Bounding H² instead of H: a compass model on a strip of three triangles

Each site has a spin ½ with Pauli matrices X, Y, Z, and a string is a product of these. Enclose the lowest eigenvalue E₀ of
  (a) H = Z₁Z₂ + 2X₁X₃ + Y₂Y₃ + 3X₂X₄ + Y₃Y₄ + 2Z₃Z₅ + X₄X₅
  (b) H = −X₁X₂ + 3Z₁Z₃ − Y₂Y₃ + 3Z₂Z₄ − X₃X₄ + 3Z₃Z₅ − Y₄Y₅
  (c) H = Z₁Z₂ + X₁X₃ + 2Y₂Y₃ + X₂X₄ + 2Z₃Z₄ + X₃X₅ + Y₄Y₅

Bounds are rounded outwards (lower ones down, upper ones up). Percentages come from the rounded numbers as printed.

(a) A sum Σ aP of mutually anticommuting strings squares to Σ a², so it is at least −√(Σ a²). Splitting the terms into such groups,
  Z₁Z₂ + Y₂Y₃ + 3X₂X₄ ≥ −√(1 + 1 + 9) = −√11
  2X₁X₃ + Y₃Y₄ + 2Z₃Z₅ ≥ −√(4 + 1 + 4) = −3
  X₄X₅ ≥ −1
and E₀ ≥ −4 − √11 ≥ −7.3167.

In H², only commuting pairs leave cross terms:
  2(Z₁Z₂)(Y₃Y₄) = 2Z₁Z₂Y₃Y₄
  2(Z₁Z₂)(2Z₃Z₅) = 4Z₁Z₂Z₃Z₅
  2(Z₁Z₂)(X₄X₅) = 2Z₁Z₂X₄X₅
  2(2X₁X₃)(3X₂X₄) = 12X₁X₂X₃X₄
  2(2X₁X₃)(X₄X₅) = 4X₁X₃X₄X₅
  2(Y₂Y₃)(Y₃Y₄) = 2Y₂Y₄
  2(Y₂Y₃)(X₄X₅) = 2Y₂Y₃X₄X₅
  2(3X₂X₄)(2Z₃Z₅) = 12X₂Z₃X₄Z₅
  2(3X₂X₄)(X₄X₅) = 6X₂X₅
So H² = 21 + 2Z₁Z₂Y₃Y₄ + 4Z₁Z₂Z₃Z₅ + 2Z₁Z₂X₄X₅ + 12X₁X₂X₃X₄ + 4X₁X₃X₄X₅ + 2Y₂Y₄ + 2Y₂Y₃X₄X₅ + 12X₂Z₃X₄Z₅ + 6X₂X₅.

Grouping again,
  12X₁X₂X₃X₄ + 4Z₁Z₂Z₃Z₅ + 12X₂Z₃X₄Z₅ ≤ √(144 + 16 + 144) = 4√19
  2Y₂Y₄ + 2Z₁Z₂Y₃Y₄ + 6X₂X₅ ≤ √(4 + 4 + 36) = 2√11
  2Z₁Z₂X₄X₅ + 4X₁X₃X₄X₅ + 2Y₂Y₃X₄X₅ ≤ √(4 + 16 + 4) = 2√6
Thus H² ≤ 21 + 2√6 + 2√11 + 4√19 and E₀ ≥ −7.0688.

For an upper bound, start from the uniform mixture with X₁X₃ = X₂X₄ = X₄X₅ = −1. With c = cos θ and s = sin θ, U = exp(iθG/2) has U†PU = cP + i·sPG if P anticommutes with G. Apply U in turn for
  G = Z₃X₄Y₅, c₁ = 4/5, s₁ = 3/5
  G = Z₁Y₂X₄, c₂ = 40/41, s₂ = 9/41
  G = Z₂Y₃X₄, c₃ = 40/41, s₃ = −9/41
Only products of the fixed strings have nonzero means in the starting state, so ⟨Z₁Z₂⟩ = −s₂ = −9/41, ⟨X₁X₃⟩ = −c₁c₂c₃ = −1280/1681, ⟨Y₂Y₃⟩ = c₂s₃ = −360/1681, ⟨X₂X₄⟩ = −c₂c₃ = −1600/1681, ⟨Y₃Y₄⟩ = 0, ⟨Z₃Z₅⟩ = −s₁c₃ = −24/41, ⟨X₄X₅⟩ = −c₁ = −4/5. This gives ⟨H⟩ = −9/41 + 2·(−1280/1681) − 360/1681 + 3·(−1600/1681) + 2·(−24/41) − 4/5 ≤ −6.7827.

Hence −7.0688 ≤ E₀ ≤ −6.7827, a gap of 4.2% of the trial energy's depth below the spectrum's mean (at 0). Numerically (uncertified) E₀ ≈ −6.9029, so the lower bound has 58% of the slack.

(b) Grouping the terms,
  −X₁X₂ + 3Z₁Z₃ − Y₂Y₃ ≥ −√(1 + 9 + 1) = −√11
  −X₃X₄ + 3Z₂Z₄ − Y₄Y₅ ≥ −√(1 + 9 + 1) = −√11
  3Z₃Z₅ ≥ −3
and E₀ ≥ −3 − 2√11 ≥ −9.6333.

The cross terms are
  2(−X₁X₂)(−X₃X₄) = 2X₁X₂X₃X₄
  2(−X₁X₂)(3Z₃Z₅) = −6X₁X₂Z₃Z₅
  2(−X₁X₂)(−Y₄Y₅) = 2X₁X₂Y₄Y₅
  2(3Z₁Z₃)(3Z₂Z₄) = 18Z₁Z₂Z₃Z₄
  2(3Z₁Z₃)(3Z₃Z₅) = 18Z₁Z₅
  2(3Z₁Z₃)(−Y₄Y₅) = −6Z₁Z₃Y₄Y₅
  2(−Y₂Y₃)(−Y₄Y₅) = 2Y₂Y₃Y₄Y₅
  2(3Z₂Z₄)(3Z₃Z₅) = 18Z₂Z₃Z₄Z₅
So H² = 31 + 2X₁X₂X₃X₄ − 6X₁X₂Z₃Z₅ + 2X₁X₂Y₄Y₅ + 18Z₁Z₂Z₃Z₄ + 18Z₁Z₅ − 6Z₁Z₃Y₄Y₅ + 2Y₂Y₃Y₄Y₅ + 18Z₂Z₃Z₄Z₅.

Grouping again,
  2X₁X₂X₃X₄ + 18Z₁Z₅ − 6X₁X₂Z₃Z₅ + 2Y₂Y₃Y₄Y₅ ≤ √(4 + 324 + 36 + 4) = 4√23
  18Z₁Z₂Z₃Z₄ + 2X₁X₂Y₄Y₅ − 6Z₁Z₃Y₄Y₅ ≤ √(324 + 4 + 36) = 2√91
  18Z₂Z₃Z₄Z₅ ≤ 18
Thus H² ≤ 49 + 4√23 + 2√91 and E₀ ≥ −9.3415.

For an upper bound, take the uniform mixture with Z₁Z₃ = Z₂Z₄ = Z₃Z₅ = −1. Only products of the fixed strings have nonzero means, so ⟨X₁X₂⟩ = ⟨Y₂Y₃⟩ = ⟨X₃X₄⟩ = ⟨Y₄Y₅⟩ = 0. This gives ⟨H⟩ = 3·(−1) + 3·(−1) + 3·(−1) = −9.

Hence −9.3415 ≤ E₀ ≤ −9, a gap of 3.8% of the trial energy's depth below the spectrum's mean (at 0). Numerically E₀ ≈ −9.2809, so the upper bound has 82% of the slack.

(c) Grouping the terms,
  Z₁Z₂ + X₁X₃ ≥ −√(1 + 1) = −√2
  2Y₂Y₃ + X₂X₄ + 2Z₃Z₄ ≥ −√(4 + 1 + 4) = −3
  X₃X₅ + Y₄Y₅ ≥ −√(1 + 1) = −√2
and E₀ ≥ −3 − 2√2 ≥ −5.8285.

The cross terms are
  2(Z₁Z₂)(2Z₃Z₄) = 4Z₁Z₂Z₃Z₄
  2(Z₁Z₂)(X₃X₅) = 2Z₁Z₂X₃X₅
  2(Z₁Z₂)(Y₄Y₅) = 2Z₁Z₂Y₄Y₅
  2(X₁X₃)(X₂X₄) = 2X₁X₂X₃X₄
  2(X₁X₃)(X₃X₅) = 2X₁X₅
  2(X₁X₃)(Y₄Y₅) = 2X₁X₃Y₄Y₅
  2(2Y₂Y₃)(Y₄Y₅) = 4Y₂Y₃Y₄Y₅
  2(X₂X₄)(X₃X₅) = 2X₂X₃X₄X₅
So H² = 13 + 4Z₁Z₂Z₃Z₄ + 2Z₁Z₂X₃X₅ + 2Z₁Z₂Y₄Y₅ + 2X₁X₂X₃X₄ + 2X₁X₅ + 2X₁X₃Y₄Y₅ + 4Y₂Y₃Y₄Y₅ + 2X₂X₃X₄X₅.

Grouping again,
  4Z₁Z₂Z₃Z₄ + 2X₁X₅ + 2X₁X₃Y₄Y₅ + 4Y₂Y₃Y₄Y₅ ≤ √(16 + 4 + 4 + 16) = 2√10
  2Z₁Z₂X₃X₅ + 2X₂X₃X₄X₅ + 2Z₁Z₂Y₄Y₅ ≤ √(4 + 4 + 4) = 2√3
  2X₁X₂X₃X₄ ≤ 2
Thus H² ≤ 15 + 2√3 + 2√10 and E₀ ≥ −4.9789.

For an upper bound, take these blocks side by side (unnormalized, with Z = 1 on ↑):
  3|↑⟩ − |↓⟩ on site 1, with ⟨X₁⟩ = −3/5, ⟨Z₁⟩ = 4/5
  (2 − i)|↑↑↑⟩ + (−1 + 2i)|↑↑↓⟩ + (−2 − i)|↑↓↑⟩ + (−1 − 2i)|↑↓↓⟩ + 3|↓↑↑⟩ + 7i|↓↑↓⟩ + 7|↓↓↑⟩ + 3i|↓↓↓⟩ on sites 2, 3 and 4, with ⟨Z₂⟩ = −12/17, ⟨X₃⟩ = 9/17, ⟨Y₄⟩ = 12/17, ⟨X₂X₄⟩ = −5/17, ⟨Y₂Y₃⟩ = ⟨Z₃Z₄⟩ = −10/17
  5|↑⟩ + (−3 − 4i)|↓⟩ on site 5, with ⟨X₅⟩ = −3/5, ⟨Y₅⟩ = −4/5
A term's mean is the product of its parts' means in the blocks. This gives ⟨H⟩ = (4/5)·(−12/17) + (−3/5)·(9/17) + 2·(−10/17) − 5/17 + 2·(−10/17) + (9/17)·(−3/5) + (12/17)·(−4/5) = −75/17 ≤ −4.4117.

Hence −4.9789 ≤ E₀ ≤ −4.4117, a gap of 13% of the trial energy's depth below the spectrum's mean (at 0). Numerically E₀ ≈ −4.7646, so the upper bound has 62% of the slack.